Rotational levels of ²⁰²Hg³⁵Cl up to J = 80

For the ²Σ⁺ state of ²⁰²Hg³⁵Cl, with electron spin ignored, let ρ = r/(2.455 Å) > 0 be the scaled bond length and z = 1 − 1/ρ. At rotational quantum number J, in cm⁻¹,

H_J = 0.09383(−d²/dρ² + J(J + 1)/ρ²) + V, V = 155300z² − 354000z³ − 150000z⁴ − 536000z⁵ + 11000000z⁶.

The constant B = 0.09383 belongs to the reduced mass 29.808 u. V was fitted to B3LYP/def2-TZVPP energies from 2.22 to 2.87 Å (rms error 1 cm⁻¹ about its unrounded minimum) and made to keep a single well outside that range; the rounded numbers define H_J.

Bound the lowest eigenvalue E(J) for J ≤ 80, and the rotational constant B₀ = 0.09383⟨1/ρ²⟩ of the J = 0 state. All claims are about this model, not about experiment.

Bounds, including the coefficients of linear ones, the range of B₀'s percentage change and any figure marked "at least", are rounded outwards (lower ones down, upper ones up). Gaps and percentages come from the printed numbers.

By Sturm's theorem V ≥ 90560(z − 0.00052)² − 0.06 for all z < 1. The right side is Kratzer's potential, 90560/ρ² − 181025.8/ρ + 90465.78. Its 1/ρ² term joins the centrifugal one, leaving a Coulomb problem at any J. With g = 90560/0.09383 = 965149.739 and n = ½ + √(g + (J + ½)²),

E(J) ≥ 90560·0.99948²·(1 − g/n²) − 0.06.

At J = 0, n = 982.920475 and E ≥ 91.9; at J = 80, n = 986.212934 and E ≥ 694.3. The curve 90800(z − 0.0009)² − 1, also under V and with its own g = 967707.556, gives a lower bound β on the next level when n is raised by 1.

Trial functions ρ^p exp(−bρ) have rational moments. For J = 0 take p = 1282.7 and b = 1280, so that (2565.4 − k)⟨zᵏ⁺¹⟩ = (5.4 − 2k)⟨zᵏ⟩ + k⟨zᵏ⁻¹⟩ and ⟨z⟩ = 0.00210, ⟨z²⟩ = 0.00039275, ⟨z³⟩ = 1.86×10⁻⁶, ⟨z⁴⟩ = 4.59×10⁻⁷, ⟨z⁵⟩ = 2.43×10⁻⁹ and ⟨z⁶⟩ = 8.93×10⁻¹⁰. The kinetic energy is 0.09383·1280²/2564.4 = 59.948 and ⟨V⟩ = 60.993 − 0.657 − 0.069 − 0.001 + 0.010. The sum ε, rounded up below, is an upper bound, and with the variance σ² Temple's lower bound is ε − σ²/(β − ε).

J | Kratzer's bound | p | b | ε | σ² | β | Temple's bound
0 | 91.9 | 1282.7 | 1280 | 120.23 | 45.0 | 274.8 | 119.93
20 | 131.2 | 1280.05 | 1277 | 159.48 | 45.3 | 313.9 | 159.17
40 | 245.2 | 1277 | 1273 | 273.36 | 45.5 | 427.4 | 273.06
60 | 433.2 | 1272.6 | 1267 | 461.55 | 45.7 | 614.7 | 461.25
80 | 694.3 | 1265.76 | 1258 | 723.49 | 46.1 | 874.9 | 723.17

At J = 80 the gap between the bounds, relative to the rotational energy 603.3, is 4.8% with Kratzer's curve (200 ms) and 0.053% with Temple's (70 ms, given β). Mixing in the powers ρ^(p−2) to ρ^(p+2) gives [723.41502, 723.41552], or 8.3×10⁻⁵% (3 ms, given β, p and b), and with ρ^(p−4) to ρ^(p+4) the gap is 3.3×10⁻⁷% (5 ms). Those nine functions give 120.160885 ≤ E(0) ≤ 120.160887, 159.407346 ≤ E(20) ≤ 159.407348, 273.294173 ≤ E(40) ≤ 273.294175, 461.484227 ≤ E(60) ≤ 461.484229 and 723.415459 ≤ E(80) ≤ 723.415461.

H_J is linear in λ = J(J + 1), so E is a minimum of linear functions and concave in λ. It lies above the chord from λ = 0 to 6480, and below the line given by the J = 0 trial function, whose ⟨1/ρ²⟩ is 2560²/(2565.4·2564.4). For all 81 values of J at once,

120.16 + 0.0930948λ ≤ E(J) ≤ 120.23 + 0.0934719λ.

At J = 40 (λ = 1640) this reads 272.835472 ≤ E ≤ 273.523916. The chord loses 0.46 there, against 28 for Kratzer's curve.

B₀ is the slope at λ = 0, so it lies between the slopes of the chords on either side. The operator is just as well defined for the unphysical λ = ±¼. Thirteen functions give E ≥ 120.1375189727 at λ = −¼, E ≤ 120.1608859819 at 0 and E ≥ 120.1842529831 at ¼, so 0.093468004 ≤ B₀ ≤ 0.093468037. Zero-point motion thus changes the rotational constant of ²⁰²Hg³⁵Cl by −0.3858% to −0.3857%. Dunham's first-order estimate, with ω = 2√(0.09383·155300) and a₁ = −354000/155300 − 2, is B + 3B²(1 + a₁)/ω = 0.09347123, too high by at least 3.1×10⁻⁶.

Concavity also makes the rigid rotor E(0) + B₀λ an upper bound. Its certified excess, beside the usual centrifugal estimate (0.09383²/155300)λ², is:

J | excess | estimate
20 | [0.010098, 0.010117] | 0.0100002
40 | [0.154236, 0.154295] | 0.15248
60 | [0.76955, 0.76968] | 0.7594
80 | [2.41808, 2.41831] | 2.3805

At J = 80 the estimate is too low by at least 0.037.

Gaps and ratios use the printed bounds unless stated. Intermediate decimals and uncertified values are each rounded from full precision.